Sharing out the kinetic energy in H₄³⁺ as a piece of the face-centred cubic lattice

Nuclei 1–4, each of charge 1, are fixed at (0,0,0), (0,2,0), (1,1,0) and (2,1,1), in units of 4/√2. An electron in ℝ³, at distances r₁, …, r₄ from them, has H = −½Δ − 1/r₁ − 1/r₂ − 1/r₃ − 1/r₄ in atomic units. How well do fragments of fewer than 4 nuclei bound its ground energy E from below?

Bounds are rounded outwards (lower ones down, upper ones up). Gaps, and the percentages of them closed, come from the printed bounds.

The point group Cs makes the sites within {1,2} equivalent. The distances are
site | to 1 | to 2 | to 3 | to 4
1 | 0 | 5.66 | 4 | 6.93
3 | 4 | 4 | 0 | 4
4 | 6.93 | 6.93 | 4 | 0

If H is an average of Hamiltonians with charges on fewer sites, E is at least the average of their ground energies, since H's ground state is a trial state for each of these fragments. If each fragment's weight is shared among its images under Cs, it's enough to match the total charges 2 on {1,2}, 1 on {3} and 1 on {4}. Single atoms do best with charge 4 each and the weights 1/2, 1/4 and 1/4, which gives E ≥ −8. For more sites, a search with linear programs picks weights, and charges in steps of 0.25. Pairs are certified in spheroidal coordinates, larger fragments by Birman–Schwinger.

With nearest-neighbour pairs:
−½Δ − 3/r₁ − 1/r₃ (sites 4 apart) ≥ −4.751, weight 2/3
−½Δ − 1/r₃ − 3/r₄ (sites 4 apart) ≥ −4.751, weight 1/3
The charges add up: (2/3)(3) = 2 on {1,2}; (2/3)(1) + (1/3)(1) = 1 on {3}; (1/3)(3) = 1 on {4}. So E ≥ −(2/3)(4.751) − (1/3)(4.751) ≥ −4.751.

With all pairs:
−½Δ − 2/r₁ − 2/r₃ (sites 4 apart) ≥ −2.511, weight 1/2
−½Δ − 2/r₁ − 2/r₄ (sites 6.93 apart) ≥ −2.289, weight 1/2
The charges add up: (1/2)(2) + (1/2)(2) = 2 on {1,2}; (1/2)(2) = 1 on {3}; (1/2)(2) = 1 on {4}. So E ≥ −(1/2)(2.511) − (1/2)(2.289) ≥ −2.400.

With triples:
−½Δ − 1.5/r₁ − 1.5/r₂ − 1.5/r₃ (sites 5.66, 4, 4 apart) ≥ −1.899, weight 2/9
−½Δ − 1.25/r₁ − 1.25/r₂ − 1.25/r₄ (sites 5.66, 6.93, 6.93 apart) ≥ −1.202, weight 4/15
−½Δ − 1.25/r₁ − 1.25/r₃ − 1.25/r₄ (sites 4, 6.93, 4 apart) ≥ −1.426, weight 2/5
−½Δ − 1.5/r₁ − 1.5/r₃ − 1.5/r₄ ≥ −1.891, weight 1/9
The charges add up: (2/9)(3) + (4/15)(2.5) + (2/5)(1.25) + (1/9)(1.5) = 2 on {1,2}; (2/9)(1.5) + (2/5)(1.25) + (1/9)(1.5) = 1 on {3}; (4/15)(1.25) + (2/5)(1.25) + (1/9)(1.5) = 1 on {4}. So E ≥ −(2/9)(1.899) − (4/15)(1.202) − (2/5)(1.426) − (1/9)(1.891) ≥ −1.524.

All 4 nuclei together, with 11 Sturmian shells each, give −1.275 ≤ E ≤ −1.261 in 1.4 s. Gaps are measured from −1.261.
fragments | site sets tried | lower | gap/(−E) | previous gap closed | added time
atoms | 3 | −8 | 534% | – | –
nearest-neighbour pairs | 2 | −4.751 | 277% | 48% | 0.2 s
all pairs | 4 | −2.400 | 90% | 67% | 90 ms
triples | 3 | −1.524 | 21% | 77% | 12 s

By weight, the chosen pairs are 5.47 apart, against 5.25 over all 6 pairs. Searching again without one pair and its equivalents takes −2.400 to −2.433 for {1,3} and −2.433 for {1,4}. The pair bound lets each fragment choose its own state, with these uncertified moments:
state | ⟨−½Δ⟩ | ⟨1/r⟩ at 1,2 | ⟨1/r⟩ at 3 | ⟨1/r⟩ at 4
{1,3}, charges 2, 2 | 1.95 | 1.11 | 1.11 | –
{1,4}, charges 2, 2 | 2.00 | 1.07 | – | 1.07
all 4 | 0.46 | 0.283 | 0.904 | 0.257
On average they pay 1.98 of kinetic energy for 4.38 of attraction, where the real state pays 0.46 for 1.7.

The nuclei repel by at least 1.215, so the −1.524 from triples, unlike the atoms' bound, puts this geometry above −0.5, the energy of hydrogen and 3 distant bare nuclei.